Quantum Max Cut on the Chvátal graph, with weights

On 12 qubits, hᵢⱼ = (1 − SWAPᵢⱼ)/2 projects on a singlet. Bound the top eigenvalue λ of Σ w hᵢⱼ over the 24 edges:
w = 3 on 3–9, 4–8, 7–11, 10–12
w = 2 on the path 1–2–…–6, 1–5, 1–7, 1–10, 2–6, 2–8, 3–7, 4–10, 5–9, 6–11, 6–12, 7–12, 8–9, 8–12, 9–11, 10–11

Bounds are rounded outwards (lower ones down, upper ones up). Percentages come from the printed bounds, and the share of λ that the matching achieves is rounded down.

Any state's score bounds λ from below. A maximum cut, {1,2,4,9,11,12} | {3,5,6,7,8,10}, misses 1–2, 3–7, 5–6, 9–11, and scores 44/2 as a product state. Singlets on the matching 1–2, 3–9, 4–8, 5–6, 7–11, 10–12 leave 1/4 on the other edges, and score 16 + 36/4 = 25.

From above, a star of d edges has Σh ≤ (d+1)/2, so the positive parts of 2⟨h⟩ − 1 form a fractional matching. Its dual, yᵢ + yⱼ ≥ w with y = 5/2 on {8}, 3/2 on {2,3,5,7,9,10,11,12} and 1/2 on {1,4,6}, gives λ ≤ (52 + 16)/2 = 34.

Squares of Hermitian operators are nonnegative, and expand by h² = h and {hᵢⱼ, hᵢₖ} = (hᵢⱼ + hᵢₖ − hⱼₖ)/2. Images are under the 8 symmetries generated by (2 5)(3 4)(7 10)(8 9)(11 12) and (1 2)(3 7)(4 12)(5 6)(8 10)(9 11).
  (5 − 2(h₁,₂ + h₁,₅ + h₁,₇ + h₁,₁₀))² = 25 − 10(h₁,₂ + h₁,₅ + h₁,₇ + h₁,₁₀) − 2(h₂,₅ + h₂,₇ + h₂,₁₀ + h₅,₇ + h₅,₁₀ + h₇,₁₀), weight 20, 4 images
  (9 − 3(h₁,₇ + h₃,₇ + h₇,₁₂) − 5h₇,₁₁)² = 81 − 28.5(h₁,₇ + h₃,₇ + h₇,₁₂) − 42.5h₇,₁₁ − 4.5(h₁,₃ + h₁,₁₂ + h₃,₁₂) − 7.5(h₁,₁₁ + h₃,₁₁ + h₁₁,₁₂), weight 7, 8 images
The weighted sum is ≥ 0, with constant 4×20×25 + 8×7×81 = 6536. Dropping non-edges, each coefficient of −h should reach 200w:
  1–2, 1–5, 2–6, 5–6: 2×20×10 = 400
  8 edges like 1–7: 20×10 + 7×28.5 = 399.5, short by 0.5 each
  3–4, 7–12, 8–9, 10–11: 2×7×28.5 = 399, short by 1 each
  3–7, 4–10, 8–12, 9–11: 2×7×28.5 = 399, short by 1 each
  3–9, 4–8, 7–11, 10–12: 2×7×42.5 = 595, short by 5 each
Since h ≤ 1, λ ≤ (6536 + 32)/200 = 32.84.

Diagonalization certifies 28.9847 ≤ λ ≤ 28.9848. Measured from the lower end, the stars are 17% off and these squares 13%. At level k of a hierarchy, a semidefinite program finds the best sum of squares of degree-k polynomials in Paulis or swaps:
  Pauli level 1 (12 moments): λ ≤ 42.0912, 45% off
  swap level 1 (224 moments): λ ≤ 30.0828, 3.8% off
  Pauli level 2 (224 moments, 0.3 s): λ ≤ 29.6064, 2.1% off

Uncertified ⟨h⟩ at swap level 1 (in brackets, the top eigenstate), for one edge of each symmetry class: 0.56 (0.31) on 1–2, 0.55 (0.70) on 1–7, 0.51 (0.55) on 3–4, 0.49 (0.38) on 3–7, 0.73 (0.66) on 3–9.

Total spin 6 scores 0. For each lower total spin S, the top eigenvalue, and its bound from swap level 1 with ⟨hS²⟩ = S(S+1)⟨h⟩ imposed:
  S = 5, irrep [11,1], dimension 12 − 1 = 11: x/2 ≈ 7.866, where x³ − 32x² + 320x − 1008 = 0; bound 8.156
  S = 4, irrep [10,2], dimension 66 − 12 = 54: 14.941; bound 15.706
  S = 3, irrep [9,3], dimension 220 − 66 = 154: 20.181; bound 21.644
  S = 2, irrep [8,4], dimension 495 − 220 = 275: 24.846; bound 25.997
  S = 1, irrep [7,5], dimension 792 − 495 = 297: 27.694; bound 28.847
  S = 0, irrep [6,6], dimension 924 − 792 = 132: 28.985; bound 30.071
Only S = 0 has a bound reaching λ.

By the printed squares alone, the matching achieves 25/32.84 ≥ 76.1% of λ.